Random isotopes in a harmonic square lattice: the zero-point energy

Atoms of mass 1 (A) and 3 (B) on an infinite square lattice with A and B atoms in a chessboard pattern move in two dimensions. A spring along the unit vector d costs ½K(d·(x_i − x_j))², with K = 4 to first neighbours (2 springs per atom) and K = 1 to second neighbours (2 springs per atom). Independently, with probability 1/5, each B atom has its mass multiplied by 9.
Bound the quantum ground-state energy per atom, e, with ħ = 1.

Bounds and ranges, including those in percent, are rounded outwards (lower ends down, upper ends up). Gaps and other percentages come from the printed bounds.

Let ξ = 1 or 1/9 be the factor on a B atom's inverse mass, so that ξ_k = ⟨ξᵏ⟩ = 37/45, 65/81, 2917/3645, 5249/6561. With D the force-constant matrix in mass-weighted coordinates, e = ½ tr √D per atom. This is 2.36312 to 2.36349 if every ξ = 1, and 1.82675 to 1.82713 if every ξ = 1/9. It is jointly concave in the ξ's and, as a trace norm, jointly convex in their square roots. By Jensen's inequality, the uniform crystal with ξ = 37/45 gives e ≤ 2.2864, and that with ξ = 169/225 = ⟨√ξ⟩² gives e ≥ 2.2530. With Φ the force constants, D has the spectrum of D′ = √Φ M⁻¹ √Φ, which is linear in the ξ's. Raising one ξ lowers D′^(−1/2), and with it the slope of e in any other, so e is also concave in the probability. Two pure domains thus give e ≥ 4/5 × 2.36312 + 1/5 × 1.82675 ≥ 2.2558.

At most μ₀ = 2 modes per atom can have ω > 0. The moments μ_k = tr Dᵏ per atom are sums over closed walks on the atoms. Staying has the matrix weight Σ K ddᵀ/m, and stepping along a spring −K ddᵀ/m. Using one B atom j times brings a factor ξ_j:
μ₁ = 10 + (10/3)ξ₁ = 344/27
μ₂ = 102 + (64/3)ξ₁ + (100/9)ξ₂ + (2/9)ξ₁² = 2343868/18225
μ₃ = 1060 + 320ξ₁ + (320/3)ξ₂ + (1000/27)ξ₃ + (20/9)ξ₁ξ₂ ≈ 1439.814
μ₄ = 11206 + 4352ξ₁ + (14848/9)ξ₂ + (1216/9)ξ₁² + (12800/27)ξ₃ + (256/27)ξ₁ξ₂ + (10000/81)ξ₄ + (800/81)ξ₁ξ₃ + (134/27)ξ₂² + (4/81)ξ₁²ξ₂ ≈ 16693.68

Now 2e sums ω over the modes, and μ_k sums ω²ᵏ. By Hölder's inequality, e ≤ ½√(μ₀μ₁) ≤ 2.5240 and e ≥ ½√(μ₁³/μ₂) ≥ 2.0050. Polynomials that are nonnegative for ω ≥ 0 and have no odd power beyond ω, summed over the modes, do better:
(ω − 1.5)²(ω − 3.5)²(ω² + 10ω + 30.25) = ω⁶ − 34.25ω⁴ + 576.4375ω² − 1312.5ω + 833.765625 ≥ 0, so 2625e ≤ 833.765625μ₀ + 576.4375μ₁ − 34.25μ₂ + μ₃, or e ≤ 2.3036.
ω(ω − 2)²(ω − 3.5)²(596ω³ + 6556ω² + 25589ω + 37268) = 596ω⁸ − 20154ω⁶ + 246757.25ω⁴ − 1615775ω² + 1826132ω ≥ 0, so 3652264e ≥ 1615775μ₁ − 246757.25μ₂ + 20154μ₃ − 596μ₄, or e ≥ 2.1685.

Such polynomials with n double roots need the moments up to μ_2n, and the best roots are Gauss nodes. The moments are exact, from an expansion in the fluctuations of ξ with the listed number of terms.
n | μ_2n/μ_(2n−1) | terms | e ≥ | e ≤ | gap/upper bound | seconds from n − 1 to n
2 | 11.6 | 1026 | 2.172 | 2.299 | 5.5% | 0.01
3 | 12.0 | 5210 | 2.221 | 2.279 | 2.5% | 0.02
4 | 12.3 | 23680 | 2.232 | 2.266 | 1.5% | 0.1
5 | 12.5 | 100164 | 2.2426 | 2.2623 | 0.87% | 0.5
6 | 12.7 | 418256 | 2.2459 | 2.2601 | 0.63% | 2
7 | 12.8 | 1694800 | 2.2505 | 2.2590 | 0.38% | 8
The moments haven't caught up with the lower bound from uniform crystals, and 2.2558 ≤ e ≤ 2.2590.

The random mixture lies at most 0.14% above two pure domains. At other probabilities, with n = 6 or the domains for the lower bound:
probability | μ₁ | μ₂ | e ≥ | e ≤ | excess over domains
0.1 | 352/27 | 131.64 | 2.3094 (domains) | 2.3128 | at most 0.15%
0.25 | 340/27 | 30884/243 | 2.2290 (domains) | 2.2337 | at most 0.21%
0.5 | 320/27 | 87148/729 | 2.0949 (domains) | 2.1003 | at most 0.26%
0.75 | 100/9 | 27220/243 | 1.9608 (domains) | 1.9661 | at most 0.27%
0.9 | 32/3 | 107.51 | 1.8803 (domains) | 1.8853 | at most 0.27%